Bounds from concavity in the t–J model on a chain with four-rings and five sites per cell at n = 9/10

Spin-½ electrons move on an infinite one-dimensional lattice with sites A, B, C, D and E in each cell, and the operators c are projected so that no site is doubly occupied. Each cell's bonds, with the far end's cell offset in brackets, are of four types:
  α: A–B, A–E
  β: B–C, C–E
  γ: C–D
  δ: A–B(1), E–A(1)
Coordination numbers are 4 for A, 3 for B, C and E, and 1 for D.

  H = Σ_bonds [−t T_ij + J(S_i·S_j − (1/4) n_i n_j)],

with T_ij = Σ_σ (c†_iσ c_jσ + h.c.), n_i = n_i↑ + n_i↓ and S_i the spin at i. Here t = 1 and J = 0.4. There are n = 9/10 electrons per site, or 9/2 per cell, and e is the ground-state energy per site. What do energy bounds at other values of J prove about w = ⟨∂H/∂J⟩ per site, in any ground state at J = 0.4?

Bounds on e and w are rounded outwards (lower ones down, upper ones up). Gaps come from the printed numbers.

Here w = 0.4⟨S_i·S_j on α bonds⟩ − 0.1⟨n_i n_j on α bonds⟩ + 0.4⟨S_i·S_j on β bonds⟩ − 0.1⟨n_i n_j on β bonds⟩ + 0.2⟨S_i·S_j on γ bonds⟩ − 0.05⟨n_i n_j on γ bonds⟩ + 0.4⟨S_i·S_j on δ bonds⟩ − 0.1⟨n_i n_j on δ bonds⟩, averaged over equivalent terms. The ground state at J = 0.4 is a trial state at any other J, so e(J) ≤ e(0.4) + (J − 0.4)w. A lower bound at a larger J therefore limits w from below, and one at a smaller J from above.

Lower bounds come from Anderson's argument. In a symmetry-averaged state equivalent terms have equal means, so one cell of H − μ Σ n_i has the same mean as any cluster operator h with the same total coefficient for each type of term. That mean is at least the lowest level of h over all particle numbers. The equivalent sites are B ~ E. The coefficients are optimized on the sites A0 C0 D0 E0 A1, and then on A0 B0 C0 D0 E0 A1 B1 C1 D1 E1, there with T_ij and S_i·S_j allowed on further pairs, in 5 s a point. Sites are named by position, so B1 is site B of cell 1. Upper bounds are from matrix-product states of bond dimension up to 56. The gap between the two is given relative to the energy that the upper bound gains over uncorrelated sites, filled at random.

At J = 0.4, with sites numbered from 1 as listed, the coefficients on five sites, at μ = 2.29, round to
  h = −2 T_14 − 2 T_24 − T_23 − 2 T_45 + 0.8 S_1·S_4 + 0.8 S_2·S_4 + 0.4 S_2·S_3 + 0.8 S_4·S_5 − 0.2 n_1 n_4 − 0.2 n_2 n_4 − 0.1 n_2 n_3 − 0.2 n_4 n_5 − 1.15 n_1 − 1.14 n_5 − 4.58 n_4 − 2.29 n_2 − 2.29 n_3.
With 0, 1, 2, … electrons the lowest levels are about 0.00, −6.89, −10.26, −12.19, −13.370, −13.368. The proved minimum gives e ≥ [−13.3700 + 2.29 × 4.5]/5 = −0.613.

At J = 0.8, the coefficients on five sites, at μ = 1.44, round to
  h = −2 T_14 − 2 T_24 − T_23 − 2 T_45 + 1.6 S_1·S_4 + 1.6 S_2·S_4 + 0.8 S_2·S_3 + 1.6 S_4·S_5 − 0.4 n_1 n_4 − 0.4 n_2 n_4 − 0.2 n_2 n_3 − 0.4 n_4 n_5 − 0.72 n_1 − 0.72 n_5 − 2.88 n_4 − 1.44 n_2 − 1.44 n_3.
The levels are about 0.00, −5.56, −8.53, −10.06, −11.039, −11.036. The proved minimum gives e ≥ [−11.0389 + 1.44 × 4.5]/5 ≥ −0.912.

The table's other lower bounds, including all those on 10 sites, come from separate certificates that are not shown. Unless stated otherwise, what follows uses the better lower bound in each row.
J | lower bound, 5 sites | lower bound, 10 sites | upper bound | uncorrelated sites | gap
0 | −0.320 | −0.320 | – | – | –
0.1 | −0.393 | −0.346 | – | – | –
0.2 | −0.466 | −0.405 | −0.376 | −0.057 | 9.1%
0.3 | −0.539 | −0.469 | – | – | –
0.4 | −0.613 | −0.536 | −0.497 | −0.113 | 10%
0.6 | −0.762 | −0.673 | – | – | –
0.8 | −0.912 | −0.814 | −0.757 | −0.227 | 11%
1.2 | −1.213 | −1.108 | – | – | –
1.6 | −1.516 | −1.422 | – | – | –

The chords from J = 0.4 are:
  to 0: w ≤ (−0.497 + 0.320)/0.4 ≤ −0.442
  to 0.1: w ≤ (−0.497 + 0.346)/0.3 ≤ −0.503
  to 0.2: w ≤ (−0.497 + 0.405)/0.2 ≤ −0.460
  to 0.3: w ≤ (−0.497 + 0.469)/0.1 ≤ −0.280
  to 0.6: w ≥ (−0.673 + 0.497)/0.2 ≥ −0.880
  to 0.8: w ≥ (−0.814 + 0.497)/0.4 ≥ −0.793
  to 1.2: w ≥ (−1.108 + 0.497)/0.8 ≥ −0.764
  to 1.6: w ≥ (−1.422 + 0.497)/1.2 ≥ −0.771
So −0.764 ≤ w ≤ −0.503, from J = 1.2 and 0.1. The trial state has −0.628 (uncertified). With five sites the range is −0.850 to −0.442. The short chord to 0.6 is not the best, and over so small a step the gap 0.039 amounts to 0.20 in w.

At J = 0.2 the best chords go to 0.8 and 0.1: w ≥ (−0.814 + 0.376)/0.6 ≥ −0.730 and w ≤ (−0.376 + 0.346)/0.1 ≤ −0.300, against −0.576 in the trial state.
At J = 0.8 the best chords go to 1.6 and 0.1: w ≥ (−1.422 + 0.757)/0.8 ≥ −0.832 and w ≤ (−0.757 + 0.346)/0.7 ≤ −0.587, against −0.687 in the trial state.
These two ranges overlap, so they do not prove that w changes at all. Concavity also fills in the table: e(0.5) is at least the average of −0.536 and −0.673, so at least −0.605, and at most −0.497 + 0.1 × (−0.503) ≤ −0.547.